Spin conditions in density-matrix bounds: NCl₂ with Cl1–N–Cl2 at 135°, (7e, 6o)

The model geometry is C2v, with these bond lengths in Å: each N–Cl 1.70. Angle: Cl1–N–Cl2 111°. From there the angle Cl1–N–Cl2 is set to 135°. H is the Coulomb Hamiltonian of 7 electrons in the 6 natural orbitals of a ²B₁ CASSCF/cc-pVDZ solution, with 17 inner orbitals (8 a₁, 2 a₂, 1 b₁, 6 b₂) kept full. This finite model is defined by its integrals in double precision, and its lower bounds say nothing about the continuum.

Orbitals (C2v labels; main atomic weights):
1 (b₁): π(N–Cl); Cl 3p 86%, N 2p 14%
2 (b₂): σ(N–Cl); Cl 3p 57%, N 2p 42%
3 (a₁): σ(N–Cl); N 2p 52%, Cl 3p 42%
4 (b₁): π*(N–Cl); N 2p 84%, Cl 3p 14%
5 (a₁): σ*(N–Cl); Cl 3p 50%, N 2p 28%
6 (b₂): σ*(N–Cl); N 2p 49%, Cl 3p 41%

The determinant Φ with occupations |222100⟩ and unpaired spins up lies at −973.3069 hartree. E is H's lowest doublet eigenvalue, in millihartree (mEh) from there, and −E will be called the correlation energy. How much does each way of imposing the spin tighten the lower bound, and can the bounds order the doublet and the quartet of this H?

Energy bounds are rounded outwards (lower ones down, upper ones up). The gaps and percentages that follow come from the printed numbers.

⟨H⟩ is linear in the one- and two-electron density matrices (the moments), so its minimum under conditions that every state obeys is a lower bound, here certified in interval arithmetic. The minimizing moments are called the optimum. With annihilators a, occupations n = a†a and their total N, ⟨B†B⟩ ≥ 0 for any linear combination B of monomials aa (D), a†a† (Q) or a†a (G). For aaa (T1) or a†aa (T2), the three-electron terms cancel in ⟨B†B + BB†⟩ ≥ 0. T2′ is ⟨B†B + CC†⟩ ≥ 0, where C is of type a†aa and B adds single annihilators to it.

Full CI (54 ²B₁ functions) gives a state Ψ with the leading weights |222100⟩ 0.943, |211111⟩ 0.016, |220120⟩ 0.014, |202102⟩ 0.0060, |221110⟩ 0.0053, |121210⟩ 0.0049 and occupations 1.990, 1.959, 1.942, 1.009, 0.063, 0.037. Ψ proves E ≤ −71.592 and is numerically exact, so a lower bound's gap to that is its own slack. The lowest quartet (⁴B₁, led by |221110⟩ 0.860, |212101⟩ 0.114) is at most 274.294 and the lowest sextet (⁶B₁, led by |211111⟩ 0.986, |111211⟩ 0.014) is at most 718.3.

With only ⟨X(N − 7)⟩ = 0, for X = 1 or a†a, every spin is admitted. ⟨X(S_z − 1/2)⟩ = 0 admits every S ≥ 1/2. ⟨S²⟩ = 3/4 can also be put on spin-averaged moments. One can also fix ⟨S²⟩ together with any S_z of the doublet. In the top component, S_z = 1/2, which is Ψ's and has 4 ↑ and 3 ↓ electrons, ⟨S₋S₊⟩ = 3/4 − 1/2×3/2 = 0, so ⟨XS₊⟩ = 0 as well.

Lower bounds on E, with gaps over the correlation energy:
imposed | moments | DQG | DQG+T1 | DQG+T1+T2′ | seconds | ⟨S²⟩ at DQG
no spin | 120 | −79.27 (11%) | −75.16 (5.0%) | −72.046 (0.63%) | 0.1/0.2/0.7 | 0.73
S², averaged | 120 | −79.11 (11%) | −74.15 (3.6%) | −72.033 (0.62%) | 0.1/0.2/0.6 | 0.75
S_z = 1/2 alone | 276 | −74.88 (4.6%) | −72.862 (1.8%) | −71.817 (0.31%) | 0.3/0.5/2.3 | 0.75
S², S_z = 1/2, S₊ | 276 | −74.78 (4.5%) | −72.832 (1.7%) | −71.812 (0.31%) | 0.3/0.6/2.4 | 0.75

The top component closes 58% of the averaged DQG gap.

Even in the top component, the DQG optimum violates T1, for example on orbitals 2 [σ(N–Cl)] and 5, 6 [σ*(N–Cl)]. Take B₁ = a₅↓a₅↑a₂↓ and B₂ = a₆↓a₆↑a₂↓ (braces are anticommutators).
rounded mean of | Ψ | DQG
{B₁†, B₁} = n₂↓n₅↑n₅↓ + (1−n₂↓)(1−n₅↑)(1−n₅↓) = 1 − n₂↓ − n₅↑ − n₅↓ + n₂↓n₅↑ + n₂↓n₅↓ + n₅↑n₅↓ | 0.0235 | 0.0242
{B₂†, B₂} = n₂↓n₆↑n₆↓ + (1−n₂↓)(1−n₆↑)(1−n₆↓) | 0.0037 | 0.0001
{B₁†, B₂} = [n₂↓ + (1−n₂↓)]a†₅↑a†₅↓a₆↓a₆↑ = a†₅↑a†₅↓a₆↓a₆↑ | 0.0077 | 0.0083
In the last column the cross term's size exceeds the Cauchy–Schwarz limit √(0.0242×0.0001) = 0.0016. For B = B₁ − 2B₂, ⟨B†B + BB†⟩ = 0.0242 + 4×0.0001 − 4×0.0083 = −0.0086, against 0.0075 in Ψ. Alone, this 2×2 block gives E ≥ −74.69, closing 2.8% of the gap.

There too, the DQG optimum violates T2, for example on orbitals 1 [π(N–Cl)], 3 [σ(N–Cl)], 4 [π*(N–Cl)] and 5 [σ*(N–Cl)]. Take B₁ = a†₃↑a₄↑a₁↓ and B₂ = a†₅↓a₄↓a₁↓.
rounded mean of | Ψ | DQG
{B₁†, B₁} = n₁↓(1−n₃↑)n₄↑ + (1−n₁↓)n₃↑(1−n₄↑) = n₃↑ − n₁↓n₃↑ + n₁↓n₄↑ − n₃↑n₄↑ | 0.0245 | 0.0291
{B₂†, B₂} = n₁↓n₄↓(1−n₅↓) + (1−n₁↓)(1−n₄↓)n₅↓ | 0.0052 | 0.0014
{B₁†, B₂} = [n₁↓ + (1−n₁↓)]a†₄↑a†₅↓a₄↓a₃↑ = a†₄↑a†₅↓a₄↓a₃↑ | 0.0089 | 0.0103
In the last column the cross term's size exceeds the Cauchy–Schwarz limit √(0.0291×0.0014) = 0.0064. For B = B₁ − 2B₂, ⟨B†B + BB†⟩ = 0.0291 + 4×0.0014 − 4×0.0103 = −0.0065, against 0.0097 in Ψ. Alone, this 2×2 block gives E ≥ −74.69, closing 2.8% of the gap.

With averaged moments, the DQG optimum violates T1, for example on orbitals 2 [σ(N–Cl)] and 5, 6 [σ*(N–Cl)]. Take B₁ = a₅↓a₅↑a₂↑ and B₂ = a₆↓a₆↑a₂↑.
rounded mean of | averaged Ψ | DQG
{B₁†, B₁} = n₂↑n₅↑n₅↓ + (1−n₂↑)(1−n₅↑)(1−n₅↓) = 1 − n₂↑ − n₅↑ − n₅↓ + n₂↑n₅↑ + n₂↑n₅↓ + n₅↑n₅↓ | 0.0233 | 0.0285
{B₂†, B₂} = n₂↑n₆↑n₆↓ + (1−n₂↑)(1−n₆↑)(1−n₆↓) | 0.0037 | −0.0003
{B₁†, B₂} = [n₂↑ + (1−n₂↑)]a†₅↑a†₅↓a₆↓a₆↑ = a†₅↑a†₅↓a₆↓a₆↑ | 0.0077 | 0.0099
The last column's −0.0003 for B₂ is already impossible, and the cross term makes it worse. For B = B₁ − 2B₂, ⟨B†B + BB†⟩ = 0.0285 − 4×0.0003 − 4×0.0099 = −0.0123, against 0.0073 in the averaged Ψ.

The quartet is bounded with averaged moments and ⟨S²⟩ = 15/4. With the top component's bounds and the two trial energies, that encloses its height above the doublet.
conditions | quartet ≥ | at least | at most
DQG | 205.8 | 205.8 − (−71.592) = 277.392 | 274.294 − (−74.78) = 349.074
DQG+T1 | 219.2 | 219.2 − (−71.592) = 290.792 | 274.294 − (−72.832) = 347.126
DQG+T1+T2′ | 221.3 | 221.3 − (−71.592) = 292.892 | 274.294 − (−71.812) = 346.106
DQG proves that the doublet is the lower of the two in these orbitals, and the last rung pins the splitting to a width of 53.214, or 15% of the trial energies' difference.